Second-order bounds on the dipole moment μ_z of trans-crotonaldehyde

trans-Crotonaldehyde, C₄H₆O, has the SMILES C/C=C/C=O, whose order numbers its heavy atoms. Its heavy atoms are held planar, with these (x, y, z) in Å and their images under x → −x: C1 (0, −0.27, 1.75), C2 (0, 0.33, 0.38), C3 (0, −0.36, −0.78), C4 (0, 0.34, −2.07), O5 (0, −0.22, −3.16), H on C1 (−0.88, 0.06, 2.32), H on C1 (0, −1.36, 1.72). The other hydrogens lie on the outer bisectors, with C–H = 1.09 Å. π means odd in x. Ĥ is the Coulomb Hamiltonian of 6 π electrons (32 more are frozen) in 6 orbitals: π₁² π₂² π₃² of Hartree–Fock (RHF) in cc-pVDZ, and the 3 virtual π combinations closest to the STO-3G space. Its rounded integrals define a finite-basis problem, not the continuum one. Energies are in Eh, with totals counted from E(RHF) = −229.820 Eh. The Fock levels are π₁ −0.588 (48% on C1), π₂ −0.523 (51% on O5), π₃ −0.376 (43% on C3), π₄ 0.174 (36% on C2), π₅ 0.354 (34% each on C3 and C4) and π₆ 0.627 (48% each on C1 and H). Percentages are uncertified weights of orbitals on atoms (all H together) and, below, of vectors in excitations i → a of the RHF determinant (only the largest are listed).

ψ is the lowest of 175 ¹A′ states (in Cs), and A is the dipole moment μ_z, Σqz over all charges q, about the centre of nuclear charge (in D). Operators are projected on these states. Enclose ⟨A⟩ in ψ with a width quadratic in the error of the trial states φ: the normalized Møller–Plesset wavefunctions through a given order. A sharp floor under the second level may be used. Bounds are rounded outwards. Widths are taken from the printed bounds; other table entries, intermediate steps and diagnostics use unrounded values.

As exceptions, shares of the width and ratios quoted in the text come from the printed numbers. The bound s on the sine of φ's angle to ψ is rounded up.

The one-electron matrix of A has the rounded eigenvalues −14.7, −11.4, −4.9, 0.4, 6.8, 11.8, and the frozen electrons add 12.7. Filling the unrounded ones from either end with 3 pairs gives A₋ = −50 ≤ A ≤ A₊ = 51. The second ¹A′ level (21% π₂ → π₄), rounded down, is β = 0.304. A verified Cholesky factorization of Ĥ − β plus a rank-one term proves that only ψ lies below it (this step needs the whole matrix, and is not timed below). Let E and a be the means in φ, r = (Ĥ − E)φ, σ = ‖r‖ and f = (A − a)φ. By Temple and Eckart, the sine of φ's angle to ψ is at most s = σ/√(σ² + (β − E)²).

For x ⊥ φ, subtracting [Ĥ, |x⟩⟨φ| − |φ⟩⟨x|] from A leaves ⟨A⟩ unchanged since ψ is an eigenstate (the hypervirial theorem). In φ, the mean becomes a′ = a − 2⟨r, x⟩ and the spread ρ = ‖f − Kx‖, where K is Ĥ − E projected off φ. Splitting ψ along and across φ then puts ⟨A⟩ between a′ ∓ 2sρ + s²(A∓ − a′ ∓ 2σ‖x‖), and solving Kx ≈ f removes the term linear in s.

Order 4 has E = −0.0614 and σ = 0.01388, so s = 0.01388/√(0.01388² + 0.3654²) ≈ 0.0380. It has a = 3.471, ‖f‖ = 5.768 and ⟨r, f⟩ = 0.0166. On f, K has mean 0.45600 and root mean square 0.48301, so the best multiple is x = (0.45600/0.48301²) f = 1.95 f, with ρ = 5.768×√(1 − (0.45600/0.48301)²) ≈ 1.90. With x minimizing ρ among m vectors f, Kf, …:
m | ms | ρ | ‖x‖ | a′ | 2sρ | lower | upper
0 | – | 5.77 | 0 | 3.471 | 0.438 | 2.9 | 4.0
1 | 0.3 | 1.90 | 11.3 | 3.406 | 0.144 | 3.18 | 3.62
2 | 1 | 0.487 | 13.6 | 3.381 | 0.0370 | 3.26 | 3.49
4 | 2 | 0.114 | 13.9 | 3.379 | 0.00865 | 3.29 | 3.46
8 | 4 | 0.00735 | 13.9 | 3.379 | 0.000558 | 3.30 | 3.45
16 | 5 | 2.95×10⁻⁵ | 13.9 | 3.379 | 2.24×10⁻⁶ | 3.30 | 3.45

At m = 4 the bounds are 3.379 − 0.00865 − 0.00144×(53.4 + 0.39) and 3.379 + 0.00865 + 0.00144×(47.6 + 0.39). The two terms in ρ are then 10% of the width, against 80% at m = 0. The last x is 83% π₃ → π₄, and its largest contributions to a′ − a are −0.029 (π₃ → π₄), −0.0070 (π₃² → π₄ π₅) and −0.0061 (π₂² π₃ → π₄ π₅²).

Diagonalization gives 3.37905, from which these errors are counted. Each row uses the first m within 15% of its best width, and the last column divides its width by 0.833, the distance from RHF's 4.212 to the uncertified true 3.379 (A₋ or A₊ marks a bound no better than that):
φ | dimension | σ | s | error of a | of the last a′ | width at m = 0 | m used | lower | upper | relative width
RHF | 1 | 0.236 | 0.614 | 0.83 | −0.10 | 56 | 1 | −23 | 28 | 61
order 1 | 55 | 0.0993 | 0.271 | 0.76 | −0.043 | 15 | 2 | −1.3 | 7.7 | 11
order 2 | 165 | 0.0496 | 0.136 | 0.45 | −0.012 | 5.2 | 4 | 2.3 | 4.4 | 2.5
order 3 | 175 | 0.0262 | 0.0718 | 0.22 | −0.0020 | 2.3 | 4 | 3.08 | 3.65 | 0.68
order 4 | 175 | 0.0139 | 0.0380 | 0.092 | −0.00012 | 1.1 | 4 | 3.29 | 3.46 | 0.20
order 6 | 175 | 0.00359 | 0.00983 | 0.0064 | 2.8×10⁻⁵ | 0.25 | 8 | 3.3737 | 3.3838 | 0.012
order 8 | 175 | 0.000833 | 0.00228 | −0.0031 | 9.1×10⁻⁷ | 0.054 | 8 | 3.37874 | 3.37932 | 0.00070

From order 1 to order 8, s falls 120-fold, the plain width 280-fold and the corrected one 16000-fold. The RHF value, 4.212195, is first excluded by order 3, and order 8 proves that correlation in this space lowers ⟨A⟩ by 0.83287 to 0.83346 D. ⟨A⟩ is positive, as order 2 is the first to prove. Of the uncertified shift, −0.833, changes of occupation (chiefly π₁ −0.014, π₂ −0.059, π₃ −0.076, π₄ +0.090 and π₅ +0.049) supply −0.084. The other −0.749 is off-diagonal, A_pq times the density matrix, with its largest terms from π₃–π₄ (2×4.21×(−0.0561) ≈ −0.47) and π₂–π₃ (2×4.50×(−0.0129) ≈ −0.12).

Changing C4–O5 from 1.23 Å (moving its two sides rigidly), with new orbitals, order 8 gives:
C4–O5 | RHF | range | s | m | ρ | a′ | lower | upper
1.10 Å | 3.31 | [−49.1, 49.9] | 0.0014 | 8 | 0.0040 | 2.75419 | 2.75408 | 2.75430
1.40 Å | 5.39 | [−50, 52] | 0.0048 | 8 | 0.0095 | 3.9716 | 3.9703 | 3.9728
1.50 Å | 6.07 | [−51, 52] | 0.0071 | 8 | 0.022 | 4.2252 | 4.2221 | 4.2280

So ⟨A⟩ rises at each step from 1.10 Å to 1.50 Å.